A particle in a floor plan of ten rectangles

· A B · · ·
· C D E F G
H I J · · ·

The columns are 1, 1, 1, 2, 2 and 2 wide, and the rows, from the top, 1, 2 and 3 high. Bound the lowest eigenvalue λ of the continuum −∇² in the lettered region, with ψ = 0 on its walls. How is the kinetic energy shared between the directions?

Bounds, including the ranges in percent, are rounded outwards (lower ones down, upper ones up). Gaps and those ranges come from the printed bounds.

Enlarging the region lowers λ, so the enclosing 9×6 box gives λ ≥ π²(1/81 + 1/36) ≥ 0.3960. Rounding it into a disc of the same area 27 also lowers it (Faber–Krahn), so λ ≥ 2.4048²π/27 ≥ 0.6728. Along a wall-to-wall chord of length ℓ, the kinetic energy is at least π²/ℓ² per unit probability. Summed over the axis-parallel chords through a point, 1/ℓ² is 1/64 + 1/36 = 25/576 in C and D; 1/36 + 1/9 = 5/36 in I and J; 1/9 + 1/9 = 2/9 in H; 1/64 + 1/4 = 17/64 in E, F and G; 1/36 + 1/4 = 5/18 in A and B. So λ ≥ 25π²/576 ≥ 0.4283.

The inscribed 3×3 rectangle HIJ gives λ ≤ 2π²/9 ≤ 2.194. A better trial state mixes the normalized ground states of three rectangles, each extended by zero: u₁ on HIJ (3×3, level 2.194), u₂ on CDEFG (8×2, level 2.622) and u₃ on ABCDIJ (2×6, level 2.742). Where they overlap, (∫uᵢuⱼ, ∫∇uᵢ·∇uⱼ) is (0.486, 0.667) for u₁u₃; (0.148, 0.0638) for u₂u₃. These are rounded to the safe side, and ψ = 10u₁ + 2u₂ + 5u₃ has ∫ψ² ≥ 180.56 and ∫|∇ψ|² ≤ 366.414, so λ ≤ 2.030.

Hersch's method gives each shared edge its own number p, and adds p∫ψ² over that edge to the energy on one side and −p∫ψ² on the other, which changes nothing in total. Each rectangle then separates into intervals with these Robin coefficients at their ends (∞ at walls), and λ is at least the lowest rectangle's level. The table gives each interval's two coefficients and its ground state, with rounded constants and coordinates measured within the rectangle, and adds up the exact levels, each rounded down.

rectangle | x ends: ground state | y ends: ground state | level ≥
A | (∞, −0.7): sin(0.921x) | (−0.7, ∞): sin(0.921(1−y)) | 0.847 + 0.847 = 1.694
B | (0.7, ∞): sin(1.92(1−x)) | (−1.6, ∞): sinh(1.43(1−y)) | 3.687 − 2.031 = 1.656
C | (∞, −0.3): sin(1.35x) | (−0.5, 0.7): sinh(0.471(2−y) + 0.82) | 1.829 − 0.223 = 1.606
D | (0.3, 0.9): cos(1.01x − 0.29) | (0.3, 1.6): sin(0.754(2−y) + 0.44) | 1.027 + 0.569 = 1.596
E | (−0.9, 0.9): exp(−0.9x) | (∞, ∞): sin(πy/2) | −0.810 + 2.467 = 1.657
F | (−0.9, 0.9): exp(−0.9x) | (∞, ∞): sin(πy/2) | −0.810 + 2.467 = 1.657
G | (−0.9, ∞): sinh(0.839(2−x)) | (∞, ∞): sin(πy/2) | −0.705 + 2.467 = 1.762
H | (∞, −0.8): sin(0.759x) | (∞, ∞): sin(πy/3) | 0.576 + 1.096 = 1.672
I | (0.8, 0.4): cos(1.03x − 0.66) | (∞, 0.5): sin(0.725y) | 1.061 + 0.525 = 1.586
J | (−0.4, ∞): sin(1.26(1−x)) | (∞, −0.3): sin(0.181y) | 1.598 + 0.032 = 1.630

Hence λ ≥ 1.586, set by I. Subdividing tightens this. Each row below uses the optimal p on its grid for the lower bound, and Rayleigh–Ritz with piecewise biquadratic functions for the upper one. Graded parts grow as 1:3:5:… from both ends.

parts per side | numbers p | functions | lower | upper | gap/upper | time
1 | 11 | 23 | 1.611 | 1.832 | 12% | 7 ms
2 equal | 62 | 125 | 1.668 | 1.800 | 7.3% | 10 ms
4 equal | 284 | 569 | 1.725 | 1.787 | 3.5% | 30 ms
8 equal | 1208 | 2417 | 1.755 | 1.782 | 1.5% | 0.1 s
8 graded | 1208 | 2417 | 1.766 | 1.780 | 0.79% | 0.1 s
16 graded | 4976 | 9953 | 1.7753 | 1.7791 | 0.21% | 0.5 s

The certificate's 1.586 closes 83% of the gap between Faber–Krahn's 0.6728 and the upper bound 1.7791.

Let T be the ground state's kinetic energy along the x axis. Multiplying that term by t is the same as dividing lengths along the axis by √t, and the new level is at most 1.7791 + (t − 1)T.

t | lower | upper | hence
0.25 | 0.7556 | 0.7576 | T ≤ 1.37
0.64 | 1.3263 | 1.3308 | T ≤ 1.26
0.81 | 1.5440 | 1.5494 | T ≤ 1.24
1.21 | 2.0087 | 2.0158 | T ≥ 1.09
1.44 | 2.2383 | 2.2463 | T ≥ 1.04
4 | 3.0030 | 3.0057 | T ≥ 0.407

With 1.7753 ≤ λ ≤ 1.7791, T is 61% to 70% of λ along x (the best trial state has 65.9%).